How densely can fermions fill a Landau level with some angular momenta forbidden?

Two species of fermions, in equal numbers, occupy one Landau level of the infinite plane, with magnetic length 1, and m is a pair's relative angular momentum. We bound the greatest filling ν, in particles per flux quantum, at which (a) no like pair has m = 1 or 3, and no unlike pair m = 0; (b) no like pair has m = 1 or 5, and no unlike pair m = 0 or 2; (c) no like pair has m = 1, 3 or 5, and no unlike pair m = 0, 1 or 2.

Ceilings on ν are rounded up, and ratios come from the printed numbers.

A particle has on average aₘ ≥ 0 partners of relative angular momentum m in its own species, and bₘ ≥ 0 in the other. The guiding centres Rⱼ have three nonnegative structure factors s = ⟨|Σⱼσⱼ exp(ik·Rⱼ)|²⟩/N, averaged over angles. In s₊, σ = 1 and the mean density's peak is removed; in s₋, σ = ±1 by species; and in sₓ, σ flips the species. With [f] = ∫s f exp(−x/2) dx, x = k² and Laguerre's Lₘ(x),

aₘ = ν − 2(−1)ᵐ + ([Lₘ]₊ + [Lₘ]₋)/2, bₘ = ν + ([Lₘ]₊ − [Lₘ]₋)/2, [Lₘ]ₓ = (−1)ᵐ(2 − bₘ).

The last relation holds because swapping a pair's labels is, by the statistics, swapping its positions. Likewise aₘ = 0 for even m. A nonnegative function has a nonnegative moment, and adding amplitudes until only ν is left caps ν. Interval arithmetic proves each inequality for all x ≥ 0.

(a) a₁ = a₃ = b₀ = 0. Halperin's state, with powers 5 (like) and 1 (unlike), reaches ν = 1/3.
W₊ = 0.46L₀ + 0.25L₁ + 0.165L₂ + 0.08L₃ + 0.04L₄ = 0.995 − 0.98x + 0.645x²/2 − 0.24x³/6 + 0.04x⁴/24 ≥ 0
W₋ = W₊ ≥ 0

x | 0.5 | 1 | 2.5 | 4 | 7 | 9.5 | 15
W₊ | 0.581 | 0.299 | 0.001 | 0.102 | 0.219 | 0.071 | 8.233

So 0 ≤ [W₊]₊ + [W₋]₋ = 1.34 − 1.99ν, and ν ≤ 0.6734.

(b) a₁ = a₅ = b₀ = b₂ = 0. Halperin's state, with powers 7 (like) and 3 (unlike), reaches ν = 1/5.
W₊ = 0.641L₀ + 0.2435L₁ + 0.1325L₂ − 0.019L₃ + 0.003L₄ − 0.0005L₅ = 1.0005 − 0.461x + 0.0885x²/2 + 0.012x³/6 + 0.0005x⁴/24 + 0.0005x⁵/120 ≥ 0
W₋ = 0.178L₀ + 0.0915L₁ + 0.0475L₂ + 0.019L₃ + 0.01L₄ − 0.0005L₅ = 0.3455 − 0.281x + 0.1595x²/2 − 0.054x³/6 + 0.0075x⁴/24 + 0.0005x⁵/120 ≥ 0
Y = 0.093L₀ − 0.152L₁ + 0.011L₂ + 0.038L₃ + 0.019L₄ = 0.009 − 0.06x + 0.239x²/2 − 0.114x³/6 + 0.019x⁴/24 ≥ 0

x | 0.2 | 0.5 | 1 | 2 | 3.4 | 4 | 8.6 | 11.8
W₊ | 0.910 | 0.781 | 0.586 | 0.272 | 0.028 | 0.002 | 1.891 | 6.365
W₋ | 0.292 | 0.224 | 0.136 | 0.036 | 0.002 | 0.006 | 0.008 | 0.359
Y | 0.002 | 0.007 | 0.050 | 0.228 | 0.545 | 0.668 | 0.577 | 0.071

So 0 ≤ [W₊]₊ + [W₋]₋ + [Y]ₓ + 0.026b₄ = 1.83 − 2.001ν, and ν ≤ 0.9146.

(c) a₁ = a₃ = a₅ = b₀ = b₁ = b₂ = 0. Halperin's state, with powers 7 (like) and 3 (unlike), reaches ν = 1/5.
W₊ = 0.4178L₀ + 0.25365L₁ + 0.16145L₂ + 0.07855L₃ + 0.05105L₄ + 0.0277L₅ + 0.00995L₆ − 0.0001L₇ = 1.00005 − 1.2139x + 1.12755x²/2 − 0.75525x³/6 + 0.3353x⁴/24 − 0.0853x⁵/120 + 0.00925x⁶/720 + 0.0001x⁷/5040 ≥ 0
W₋ = 0.174L₀ + 0.07045L₁ + 0.08625L₂ + 0.07835L₃ + 0.05585L₄ + 0.0276L₅ + 0.01185L₆ − 0.0001L₇ = 0.50425 − 0.9098x + 1.10805x²/2 − 0.81125x³/6 + 0.3681x⁴/24 − 0.0966x⁵/120 + 0.01115x⁶/720 + 0.0001x⁷/5040 ≥ 0
Y = 0.0004L₀ + 0.0002L₂ − 0.0002L₃ + 0.0001L₄ − 0.0001L₅ − 0.0001L₇ = 0.0003 + 0.001x − 0.0029x²/2 + 0.0043x³/6 − 0.0039x⁴/24 + 0.0022x⁵/120 − 0.0007x⁶/720 + 0.0001x⁷/5040 ≥ 0

x | 0.5 | 1 | 1.4 | 2 | 2.7 | 4 | 5.4 | 5.5
W₊ | 0.519 | 0.237 | 0.110 | 0.022 | 0.0003 | 0.010 | 0.001 | 0.001
W₋ | 0.172 | 0.028 | 0.0001 | 0.040 | 0.131 | 0.242 | 0.188 | 0.179
Y | 0.001 | 0.0004 | 0.0003 | 0.0002 | 0.0002 | 0.0005 | 0.001 | 0.001

So 0 ≤ [W₊]₊ + [W₋]₋ + [Y]ₓ + 0.0049b₄ + 0.0019b₆ + 0.0002a₇ + 0.0001b₇ = 0.8664 − 2.0001ν, and ν ≤ 0.4332.

Optimized ceilings on ν follow, first from the pair constraints up to a given m, and last with one group of them left out.

Constraints | (a) | (b) | (c) | Time
m ≤ 3 | 1.0001 | – | – | 0.05 s
m ≤ 5 | 0.6668 | 0.9083 | 0.5006 | 0.1 s
m ≤ 7 | 0.6667 | 0.8705 | 0.4310 | 0.1 s
m ≤ 11 | 0.6444 | 0.8606 | 0.4222 | 0.2 s
m ≤ 15 | 0.6343 | 0.8564 | 0.4196 | 0.3 s
m ≤ 19 | 0.6334 | 0.8553 | 0.4165 | 0.4 s
m ≤ 18 without aₘ ≥ 0 | 0.6403 | 0.8566 | 0.4181 | –
m ≤ 19 without bₘ ≥ 0 | 0.6334 | 0.8690 | 0.4285 | –
m ≤ 19 without sₓ ≥ 0 | 0.6334 | 0.8773 | 0.4165 | –

So the greatest filling lies (a) between 1/3 and 0.6334, a ratio of 1.90; (b) between 1/5 and 0.8553, a ratio of 4.28; (c) between 1/5 and 0.4165, a ratio of 2.08. With pair constraints alone, the relaxations' optima begin with these uncertified amplitudes, where 0 means under 0.0005:

m | 0 | 1 | 2 | 3 | 4 | 5 | 6 | 7 | 8 | 9
(a) aₘ | 0 | 0 | 0 | 0 | 0 | 5.09 | 0 | 0.93 | 0 | 0
(a) bₘ | 0 | 1.74 | 0.59 | 0.97 | 0.08 | 0 | 0.13 | 1.15 | 0.05 | 1.46
(b) aₘ | 0 | 0 | 0 | 4.11 | 0 | 0 | 0 | 0.60 | 0 | 4.12
(b) bₘ | 0 | 2.85 | 0 | 0.10 | 0.60 | 1.99 | 1.74 | 0 | 0.71 | 0
(c) aₘ | 0 | 0 | 0 | 0 | 0 | 0 | 0 | 3.43 | 0 | 0.90
(c) bₘ | 0 | 0 | 0 | 3.25 | 0.17 | 0.59 | 0 | 0 | 0 | 0